Free energy of the Ising antiferromagnet on the checkerboard lattice

The infinite checkerboard lattice has sites A and B in each cell (x,y). The bonds are A–A(1,0), A–B, A–B(1,0), A–B(0,−1), A–B(1,−1), B–B(0,1) and their translates, where a bare letter means cell 0. Each site has a spin + or −, and δᵢⱼ is 1 for equal spins and 0 otherwise. The Boltzmann weight has a factor (2/3)^δᵢⱼ for each bond. Up to a shift of the energy's zero, that is H = −ΣJσᵢσⱼ with βJ = −0.203. Z sums these weights on a box of N sites with free boundaries. Bound p = lim (ln Z)/N, which is −βf per site.

Bounds are rounded outwards (lower ones down, upper ones up). Gaps and percentages come from the printed numbers.

The best product state found is uniform. By Gibbs–Bogoliubov, p is at least any state's entropy plus its mean log weight, here ln 2 + (3/2) ln(2/3), so p ≥ 0.0849.

Order the sites by y, then x, then letter, and write the weight as a product of one factor W per site, which depends on that site and on a few earlier ones, its shield. Summing over the last site turns its W into a number R(shield), and so on backwards, so each site multiplies Z by between min R and max R. Moving a positive factor from some sites in one W to their translates in another leaves p unchanged, and can make R more even. Each site is numbered 0, and its shield 1, 2, … is the first k of its list.
A: A(−1,0), B(1,−1), B(0,−1), B(2,−1), B(−1,0), B(3,−1), B(−2,0), B(4,−1), B(−3,0), B(5,−1), B(−4,0), B(6,−1)
B: A, A(−1,0), B(0,−1), B(−1,0), B(−2,0), B(1,−1), B(2,−1), B(−3,0), B(3,−1), B(−4,0), B(4,−1), B(−5,0)
Shield states are listed up to reversing all spins.

With nothing moved, only the sites that interact with site 0 matter.
A: W = (2/3)^(δ₀₁ + δ₀₂ + δ₀₃), so R(+++) = 8/27 + 1 = 35/27, R(++−) = R(+−+) = R(+−−) = 4/9 + 2/3 = 10/9.
B: W = (2/3)^(δ₀₁ + δ₀₂ + δ₀₃), so R(+++) = 8/27 + 1 = 35/27, R(++−) = R(+−+) = R(+−−) = 4/9 + 2/3 = 10/9.
Hence 10/9 × 10/9 ≤ e^(2p) ≤ 35/27 × 35/27, and 0.105 ≤ p ≤ 0.260.

At k = 3, move factors from 1,3 of A to 0,2 of A; 1,2 of B to 0,1 of A; 1,3 of B to 0,3 of A and 2,3 of B to 0,2 of A.
A: W = (2/3)^(δ₀₁ + δ₀₂ + δ₀₃) · (12/11)^(δ₀₂ − δ₁₃) · (13/12)^(δ₀₁ + δ₀₂ + δ₀₃), so R(+++) = 0.3767 + 0.9167 ≈ 1.293, R(++−) = R(+−−) = 0.569 + 0.722 = 1.291, R(+−+) = 0.478 + 0.722 = 1.200.
B: W = (2/3)^(δ₀₁ + δ₀₂ + δ₀₃) · (12/13)^(δ₁₂ + δ₁₃ + δ₂₃), so R(+++) = 0.233 + 0.787 = 1.020, R(++−) = R(+−+) = R(+−−) = 0.4103 + 0.6154 ≈ 1.026.
Hence, rounding outwards, 1.200 × 1.019 ≤ e^(2p) ≤ 1.294 × 1.026, and 0.100 ≤ p ≤ 0.142.

At k = 4, move factors from 1,2 of A to 0,4 of A; 1,3 of A to 0,2 of A; 2,3 of A to 0,4 of B; 1,2 of B to 0,1 of A; 1,3 of B to 0,3 of A and 2,3 of B to 0,2 of A.
A: W = (2/3)^(δ₀₁ + δ₀₂ + δ₀₃) · (22/21)^(δ₀₄ − δ₁₂) · (37/35)^(δ₀₂ − δ₁₃) · (30/31)^δ₂₃ · (14/13)^(δ₀₁ + δ₀₃) · (12/11)^δ₀₂, so R(++++) = 0.363 + 0.874 = 1.237, R(+++−) = 1.262, R(++−+) = 1.237, R(++−−) = 1.245, R(+−++) = 1.238, R(+−+−) = 1.249, R(+−−+) = 0.728 + 0.534 = 1.262, R(+−−−) = 1.254.
B: W = (2/3)^(δ₀₁ + δ₀₂ + δ₀₃) · (31/30)^δ₀₄ · (13/14)^(δ₁₂ + δ₁₃) · (11/12)^δ₂₃, so R(++++) = 0.242 + 0.790 = 1.032, R(+++−) = 0.234 + 0.817 = 1.051, R(++−+) = R(+−++) = 0.4265 + 0.6190 ≈ 1.046, R(++−−) = R(+−+−) = 0.4127 + 0.6397 ≈ 1.052, R(+−−+) = 0.6315 + 0.4074 ≈ 1.039, R(+−−−) = 0.611 + 0.421 = 1.032.
Hence, rounding outwards, 1.236 × 1.032 ≤ e^(2p) ≤ 1.263 × 1.053, and 0.121 ≤ p ≤ 0.143.

Next, arbitrary moved factors are optimized for each side separately, the lower one by a local search. The upper bound is then the Markov entropy decomposition, which replaces the entropy per site by that of a site given its shield. Gaps are relative to Δ = p − 0.0849, the gain over uniformly random states, which is 0.0477 at the midpoint of the best bounds.
k | shield states | p ≥ | p ≤ | gap/Δ | time
3 | 8 | 0.121 | 0.141 | 42% | 0.08 s
4 | 16 | 0.1294 | 0.1356 | 13% | 0.1 s
5 | 32 | 0.1296 | 0.1351 | 12% | 0.1 s
6 | 64 | 0.1319 | 0.1332 | 2.7% | 0.1 s
8 | 256 | 0.13245 | 0.13270 | 0.52% | 0.2 s
10 | 1,024 | 0.132554 | 0.132600 | 0.096% | 1 s
12 | 4,096 | 0.1325726 | 0.1325810 | 0.018% | 21 s

Adding B(3,−1) for A and B(1,−1) for B at k = 6 divides the gap by 4.2, while adding B(−1,0) for A and B(−2,0) for B at k = 5 removes 11% of it. The Bethe approximation, 0.1462, lies 29% of Δ above the best upper bound. At k = 8, the upper bound is 0.260 with nothing moved, no better with one-site factors, 0.13286 with pairs, no better with triples and 0.13270 with four-site factors, as with all factors.

The local distribution that attains the k = 12 upper bound has, uncertified, ⟨δᵢⱼ⟩ = 0.431, against 0.500 in the product state. With the weight (2/3)^(δᵢⱼ) changed to w^(δᵢⱼ), the bounds on p are these.
w | product state ≥ | k = 8 ≥ | k = 8 ≤
1/3 | −0.949 | −0.7111 | −0.7072
1/2 | −0.347 | −0.2288 | −0.2275
3/5 | −0.074 | −0.00228 | −0.00176
2/3 | 0.084 | 0.13245 | 0.13270
3/4 | 0.261 | 0.287354 | 0.287425
4/5 | 0.358 | 0.374563 | 0.374590
7/8 | 0.492 | 0.4989727 | 0.4989757